Eight quantum particles joined as a tree with five leaves: bounds from springs

Eight distinguishable particles of mass 1 move in the two-dimensional continuum at zero total momentum. They are bonded along 12, 13, 24, 26, 27, 28, 45, and H = Σpᵢ²/2mᵢ + Σ_bonds v(r), with ħ = 1. Bound the ground-state energy E for v = −1/r and v = r⁴.

Bounds are rounded outwards (lower ones down, upper ones up), and the constants in their formulas in the safe direction. Percentages come from the printed numbers.

If the kinetic energy is at least Σap², with each p conjugate to its bond, then E is at least the sum of the lowest levels e(a) of ap² + v. The naive split divides each particle's 1/2m equally among its bonds. Any springs kr²/2 on the bonds give a split that wastes nothing: if their ground state has ⟨r²⟩ = D on a bond, then a = kD²/2 and p = Σₗ⟨rₗ·r⟩pₗ/⟨r²⟩ (optimized Hall–Post). In the tables D, a and e are rounded down in turn, and sums count each bond of a row. For k = 1 the normal modes' z = ω² solve (z − 1)²(z² − 3z + 1)(z³ − 9z² + 19z − 8) = 0, and are 0.3820, 0.5607, 1, 1, 2.339, 2.618, 6.100, so Σω = ΣD ≈ 8.984.
bonds | naive a | D | a
12, 24 | 1/4 + 1/10 = 7/20 | 1.21013 | 0.73220
13, 45 | 1/4 + 1/2 = 3/4 | 1.35237 | 0.91445
26, 27, 28 | 1/10 + 1/2 = 3/5 | 1.28635 | 0.82734

For v = −1/r, scaling gives e(a) = −1/a. The best springs obey k ∝ 1/D^(3/2), solved by iteration (0.07 s) and rounded.
bond | naive e | e at k = 1 | tuned k | D | a | e
12 (×2) | −2.8572 | −1.3658 | 1 | 1.2342 | 0.7616 | −1.3131
13 (×2) | −1.3334 | −1.0936 | 0.63 | 1.6813 | 0.8904 | −1.1231
26 (×3) | −1.6667 | −1.2087 | 0.8 | 1.4316 | 0.8197 | −1.2200
Summing over bonds gives E ≥ −13.3813 (naive), −8.5449 (k = 1) and −8.5324 (tuned k). Parabolas α + 0.283 kr²/2 that touch v lie above it, so envelope theory gives Σα + Σω ≤ −6.4007 + 8.0232 × √0.283, and E ≤ −2.1325. A Gaussian with variances sD has ⟨H⟩ ≤ 2.0058/s − 7.3317/√s, so E ≤ −6.6997 at s = 0.299. Write it as exp(−ρ²/4s). Any function of this hyperradius ρ sees at most −0.57309∇² − 25.931/ρ in 14 dimensions, the operator that reproduces those terms, so E ≤ −6.9427. On a tree, a product of two-body ground states has no cross terms, so E ≤ 7 e(1) ≤ −7.0000.
Thus −8.5324 ≤ E ≤ −7.0000. Relative to the best upper bound, the three splits fall short by 91%, 22% and 22%, and the envelope misses by 70%. Tuning the springs closes under 1% of the gap left at k = 1.

For v = r⁴, scaling gives e(a) ≥ 2.34482 a^(2/3). The best springs obey k ∝ D, solved by iteration (0.08 s) and rounded.
bond | naive e | e at k = 1 | tuned k | D | a | e
12 (×2) | 1.164 | 1.90485 | 0.93 | 1.25045 | 0.72708 | 1.89596
13 (×2) | 1.935 | 2.20910 | 1 | 1.35493 | 0.91791 | 2.21467
26 (×3) | 1.668 | 2.06648 | 0.97 | 1.30719 | 0.82874 | 2.06881
Summing over bonds gives E ≥ 11.202 (naive), 14.42734 (k = 1) and 14.42769 (tuned k). Parabolas α + 3.08 kr²/2 that touch v lie below it, so envelope theory gives Σα + Σω ≥ −3.885 + 8.839 × √3.08, and E ≥ 11.627. A Gaussian with variances sD has ⟨H⟩ ≤ 2.2100/s + 95.403 s², so E ≤ 14.652 at s = 0.226. Functions of its hyperradius see at most −0.63143∇² + 0.42591 ρ⁴ in 14 dimensions, so E ≤ 14.592. On a tree, a product of two-body ground states has no cross terms, so E ≤ 7 e(1) ≤ 16.414, as e(1) ≤ 2.34483.
Thus 14.42769 ≤ E ≤ 14.592. Relative to the best upper bound, the three splits fall short by 23%, 1.1% and 1.1%, and the envelope misses by 20%. Tuning the springs closes under 1% of the gap left at k = 1.